The order of the levels of a one-electron model of Xe

In the continuum in three dimensions, H = −½∇² + V(r) in atomic units, with V(r) = −(1 + 53/(1 + 3.7(e^(1.4r) − 1)))/r. The parameters are round model values. A level's label starts with its number of radial nodes plus ℓ + 1. In what order do the bound levels come, as 54 spin-½ particles fill them, and how short a proof does each step have?

Bounds are rounded outwards (lower ones down, upper ones up), and each staircase's heights away from the curve that it bounds, sometimes with an extra margin. Gaps between levels come from the printed numbers.

At a fixed energy ε, w = √r times the radial function obeys w″ = Qw in the variable ln r, with Q = (ℓ + ½)² + 2r²(V − ε). By Sturm's theorem its zeros count the sector's levels below ε, and raising Q can only remove zeros. So a staircase above Q can prove that one level is below ε, and a staircase below Q that the next is above. The table lists consecutive levels from a validated integration, leaving out the deepest, with the running number of states. It then gives the gap to the next level, between the middles of their intervals and relative to the lower one's binding energy, a separating ε, and the fewest steps found for the two staircases, with at most 60 each and round radii.

level | E between | states | gap | ε | steps
3p | −29.96 and −29.95 | 18 | 30% | −24 | 25 + 17
3d | −21.12 and −21.11 | 28 | 75% | −13 | 8 + 12
4s | −5.374 and −5.373 | 30 | 29% | – | none found
4p | −3.840 and −3.839 | 36 | 68% | −2 | 18 + 20
4d | −1.233 and −1.232 | 46 | 63% | −0.8 | 32 + 38
5s | −0.4591 and −0.4590 | 48 | 55% | – | none found
5p | −0.2074 and −0.2073 | 54 | 51% | −0.13 | 25 + 37
6s | −0.1016 and −0.1015 | 56 | 32% | – | none found
6p | −0.06861 and −0.06860 | 62 | 17% | – | none found
5d | −0.05708 and −0.05707 | 72 | – | – | –
In this model the 54 particles close the 5p shell, at least 0.105 below 6s.

Two of these pairs of staircases are written out below. On a step of height ±k², let a be k times its length in ln r. Then y = w′/w becomes k(y + k tanh a)/(k + y tanh a) for +k², and k(y − k tan a)/(k + y tan a) for −k². A finite first step starts w at y = k, and the last step adds a zero if it's entered with y < −k. A wall is an infinitely high step, which starts w at zero or ends the count. Each row gives the radius where a step ends, its height (proved in interval arithmetic), a, the new y and the zeros so far. The proof itself uses unrounded a and y.

For 3d < −13, Q = 6.25 − 2r + 26r² − 1060r/(37e^(1.4r) − 27), and a staircase above Q must give at least one zero:
r | height | a | y | zeros
0.072 | 6.26 | – | 2.502 | 0
0.12 | 0.76 | 0.4453 | 1.303 | 0
0.17 | −1.2 | 0.3816 | 0.5846 | 0
0.35 | −2.37 | 1.112 | −1.431 | 0
0.44 | −0.83 | 0.2085 | −2.431 | 0
0.57 | 2.61 | 0.4182 | −4.427 | 0
0.88 | 15.29 | 1.698 | 13.11 | 1
∞ | wall | – | – | 1

For 4s > −13, Q = 0.25 − 2r + 26r² − 1060r/(37e^(1.4r) − 27), and a staircase below Q must give at most three zeros:
r | height | a | y | zeros
0.0013 | 0.11 | – | 0.3317 | 0
0.0032 | −0.09 | 0.2702 | 0.1903 | 0
0.0056 | −0.34 | 0.3263 | −0.006339 | 0
0.0088 | −0.66 | 0.3672 | −0.3198 | 0
0.0135 | −1.11 | 0.4509 | −0.9728 | 0
0.021 | −1.79 | 0.5911 | −3.654 | 0
0.058 | −4.47 | 2.148 | −0.1112 | 1
0.085 | −5.88 | 0.9268 | −3.558 | 1
0.49 | −9.02 | 5.261 | 0.4609 | 3
0.62 | −5.67 | 0.5603 | −0.9211 | 3
0.79 | −1.75 | 0.3206 | −1.769 | 3
∞ | 5.02 | – | k ≈ 2.241 | 3

For 4p < −2, Q = 2.25 − 2r + 4r² − 1060r/(37e^(1.4r) − 27), and a staircase above Q must give at least three zeros:
r | height | a | y | zeros
0.015 | 2.26 | – | 1.503 | 0
0.026 | 0.75 | 0.4764 | 1.067 | 0
0.035 | −0.22 | 0.1394 | 0.7586 | 0
0.044 | −0.94 | 0.2219 | 0.4589 | 0
0.054 | −1.6 | 0.2590 | 0.1129 | 0
0.066 | −2.28 | 0.3030 | −0.3510 | 0
0.082 | −3.01 | 0.3766 | −1.127 | 0
0.17 | −3.88 | 1.436 | 4.859 | 1
0.225 | −7.01 | 0.7421 | 0.9062 | 1
0.64 | −8.05 | 2.966 | 1.494 | 2
0.76 | −7 | 0.4547 | 0.1575 | 2
0.88 | −5.75 | 0.3515 | −0.7050 | 2
1 | −4.36 | 0.2669 | −1.406 | 2
1.15 | −2.46 | 0.2192 | −2.193 | 2
1.35 | 0.28 | 0.08485 | −3.309 | 2
1.7 | 5.58 | 0.5445 | −7.016 | 2
2.75 | 25.3 | 2.419 | 5.537 | 3
∞ | wall | – | – | 3

For 4d > −2, Q = 6.25 − 2r + 4r² − 1060r/(37e^(1.4r) − 27), and a staircase below Q must give at most one zero:
r | height | a | y | zeros
0.05 | 1.98 | – | 1.407 | 0
0.07 | 0.75 | 0.2914 | 1.132 | 0
0.086 | −0.08 | 0.05822 | 0.9042 | 0
0.1 | −0.73 | 0.1289 | 0.6978 | 0
0.115 | −1.34 | 0.1618 | 0.4633 | 0
0.13 | −1.87 | 0.1677 | 0.2193 | 0
0.15 | −2.49 | 0.2258 | −0.1388 | 0
0.175 | −3.13 | 0.2727 | −0.6479 | 0
0.2 | −3.65 | 0.2551 | −1.257 | 0
0.24 | −4.27 | 0.3767 | −2.733 | 0
0.54 | −5.14 | 1.839 | 1.026 | 1
0.63 | −4.72 | 0.3349 | 0.2315 | 1
0.72 | −4.13 | 0.2714 | −0.3236 | 1
0.8 | −3.38 | 0.1937 | −0.7087 | 1
0.89 | −2.61 | 0.1722 | −1.072 | 1
1 | −1.65 | 0.1497 | −1.447 | 1
1.15 | −0.37 | 0.08501 | −1.881 | 1
1.35 | 1.52 | 0.1977 | −2.335 | 1
1.7 | 4.27 | 0.4764 | −2.843 | 1
∞ | 9.57 | – | k ≈ 3.094 | 1